Finite-size gap criteria for a 4-state chain with a matrix-product ground state

On an infinite chain with the states |0⟩, |1⟩, |2⟩, |3⟩, Ω has amplitudes ⋯A(s₁)A(s₂)⋯, where
A(0) = [[1,1], [2,1]]
A(1) = [[2,1], [−1,1]]
A(2) = [[1,−1], [2,2]]
A(3) = [[3,−1], [0,2]]
In H = Σhᵢ, each h projects 2 adjacent sites on the kernel of their density matrix in Ω. Bound the bulk gap Δ.

All bounds are rounded outwards (lower ones down, upper ones up). The percentage width comes from the printed bounds, as does the factor after “at least”, which is rounded down.

The entries of A(s₁)A(s₂) give the 2-site states that occur in Ω:
(1,1): 3|00⟩ + |01⟩ + 3|02⟩ + 3|03⟩ + 4|10⟩ + 3|11⟩ + 4|12⟩ + 6|13⟩ − |20⟩ + 3|21⟩ − |22⟩ + 3|23⟩ + |30⟩ + 7|31⟩ + |32⟩ + 9|33⟩
(1,2): 2|00⟩ + 2|01⟩ + |02⟩ + |03⟩ + 3|10⟩ + 3|11⟩ − 3|22⟩ − 3|23⟩ + 2|30⟩ + 2|31⟩ − 5|32⟩ − 5|33⟩
(2,1): 4|00⟩ + 3|01⟩ + 4|02⟩ + 6|03⟩ + |10⟩ − 3|11⟩ + |12⟩ − 3|13⟩ + 6|20⟩ + 2|21⟩ + 6|22⟩ + 6|23⟩ + 4|30⟩ − 2|31⟩ + 4|32⟩
(2,2): 3|00⟩ + 3|01⟩ + 3|12⟩ + 3|13⟩ + 4|20⟩ + 4|21⟩ + 2|22⟩ + 2|23⟩ + 2|30⟩ + 2|31⟩ + 4|32⟩ + 4|33⟩
They span 4 of 16 dimensions. Products of length 1 span all 2×2 matrices and 2 sites have exactly 4 zero-energy states. So on any longer stretch those differ only by their end indices, and Ω is the infinite chain's only one. The range of h is the orthogonal complement, spanned by these vectors:
|21⟩ + |22⟩ − |30⟩ − |32⟩
|03⟩ − |10⟩ − |11⟩ − |23⟩ + |31⟩
|20⟩ − |21⟩ + |22⟩ − |23⟩ − |32⟩ + |33⟩
|00⟩ + |02⟩ − |03⟩ + |11⟩ − |12⟩ + |22⟩ − |30⟩
|00⟩ − |02⟩ − |11⟩ + |12⟩ − |20⟩ − |21⟩ + |30⟩
|02⟩ − |10⟩ − |11⟩ − |12⟩ + |13⟩ − |22⟩ + |30⟩
2|01⟩ − |02⟩ − |20⟩ − |21⟩ + |23⟩
|02⟩ − |03⟩ + |12⟩ − |13⟩ + |20⟩ − |21⟩ − |30⟩ + |31⟩
|02⟩ + |12⟩ + |13⟩ − |22⟩ − 2|31⟩
|00⟩ − |01⟩ − |02⟩ − |10⟩ + |20⟩ − |21⟩ + |23⟩ + |31⟩ − |32⟩
|01⟩ − 2|12⟩ − |13⟩ + |21⟩ − |22⟩ + |33⟩
|01⟩ − |02⟩ + |03⟩ + |10⟩ − |11⟩ + |13⟩ − |21⟩ + |22⟩ − |23⟩ − |30⟩

H² is H plus anticommutators, and only those of overlapping terms can be negative. Projectors obey {h₁,h₂} ≥ −c(h₁ + h₂), where c² is the largest eigenvalue x < 1 of h₁h₂. Its distinct blocks with such an x above 0:
On the 64 states connected to |000⟩ h₁ and h₂ have ranks 48 and 48; x = 0.501
So c ≤ 0.708: H² ≥ (1 − 2c)H has coefficient −0.416 and fails.

Finite-size criteria. Let εₘ be the least nonzero level of m consecutive terms. Here ε₄ ≥ 0.1394, so for weights wⱼ the translates of (Σwⱼhⱼ)² sum to at least ε₄(Σwⱼ)²H/4, by Cauchy–Schwarz. That sum counts the products of terms n apart with weight qₙ = Σwⱼwⱼ₊ₙ. Compared with q₁H², it lacks only products of commuting terms, which are ≥ 0, and h² = h bounds its excess.
Knabe's flat weights: w = (1, 1, 1, 1), q = (4, 3, 2, 1), so 3H² + H ≥ (4²/4)·0.1394H, which is empty unless ε₄ > 1/4.
Gosset and Mozgunov's j(m + 1 − j): w = (2, 3, 3, 2), q = (26, 21, 12, 4), so 21H² + 5H ≥ (10²/4)·0.1394H, which is empty unless ε₄ > 1/5.

The transfer map E(X) = ΣA(s)XA(s)ᵀ is [[15,−1,−1,4], [2,11,−1,−2], [2,−1,11,−2], [9,5,5,10]] on X₁₁,X₁₂,X₂₁,X₂₂. From (x − 12)(x − 19)(x² − 16x + 84) = 0 its top eigenvalue is λ = 19, with left eigenvector L = [[101,11], [11,40]] and right R = diag(1, 1). The next in modulus is 12, so the correlation length is 2.18.

One site has density matrix [[468,318,295,359], [318,563,145,563], [295,145,522,586], [359,563,586,1126]]/2679. A single mode Σₓe^(ikx)(Oₓ − ⟨O⟩)Ω is orthogonal to Ω, so Δ is at most its energy f/S, where f and S are the Fourier sums over all x of ⟨O₀†HOₓ⟩ and of the connected Cₓ = ⟨O₀†Oₓ⟩. Cₓ and S come from unrounded values. The 9 best distinct bounds from the |s⟩⟨t|, with k the best multiple of π/2 or π/3 for each O:
O | ⟨O⟩ | C₀, C₁, C₂ | f | k | S | Δ ≤
|0⟩⟨0| | 156/893 | 0.144, 0.0227, 0.0105 | 0.1710 − 0.02727 cos k | 0 | 0.2163 | 0.665
|0⟩⟨1| | 106/893 | 0.196, 0.0129, 0.0132 | 0.2245 − 0.07360 cos k | 0 | 0.2770 | 0.545
|1⟩⟨0| | 106/893 | 0.161, 0.0129, 0.0132 | 0.2185 − 0.04893 cos k | 0 | 0.2416 | 0.702
|1⟩⟨2| | 0.0541 | 0.192, 0.0343, 0.0201 | 0.261 − 0.0325 cos k | 0 | 0.371 | 0.616
|1⟩⟨3| | 0.210 | 0.376, 0.0428, 0.0261 | 0.5339 − 0.08777 cos k | 0 | 0.5905 | 0.756
|2⟩⟨1| | 0.0541 | 0.207, 0.0343, 0.0201 | 0.249 − 0.0637 cos k | 0 | 0.386 | 0.481
|3⟩⟨1| | 0.210 | 0.166, 0.0428, 0.0261 | 0.179 − 0.0201 cos k | 0 | 0.380 | 0.419
|3⟩⟨2| | 0.219 | 0.147, 0.0122, 0.00886 | 0.1916 − 0.04108 cos k | 0 | 0.2264 | 0.665
|3⟩⟨3| | 0.420 | 0.244, 0.0376, 0.0117 | 0.3067 − 0.03640 cos k | 0 | 0.3341 | 0.810
Optimizing a plane wave of one tensor B that replaces the A's on 1, 2, 3, 4 sites (12, 48, 192, 768 parameters, 3 s) gives Δ ≤ 0.0763, 0.0703, 0.0690, 0.0686 at k = 0.

The lower bounds from each length follow, but no length makes a finite-size criterion positive. A semidefinite program also finds a γ for which H² − γH splits into positive m-term pieces and positive distant products, so Δ ≥ γ.
m | largest matrix | εₘ ≥ | unknowns in the program | γ | seconds
2 | 64 | 0.2923 | 78 | fails (≈ −0.093) | 0.03
3 | 256 | 0.1818 | 1830 | 0.0294 | 5
4 | 1024 | 0.1394 | – | not run | 1

So 0.0294 ≤ Δ ≤ 0.0686, a width of 57% of the upper bound. The level ε₄ exceeds Δ by a factor of at least 2.0.

Multiplying A(1) by t and rebuilding h gives these brackets, from γ on 3 terms and B on 3 sites:
t | correlation length | Δ
1/3 | 2.35 | 0 to 0.0433
1/2 | 2.08 | 0 to 0.0502
1 | 2.18 | 0.0294 to 0.0690
2 | 2.88 | 0.0408 to 0.0449
3 | 4.61 | 0 to 0.0134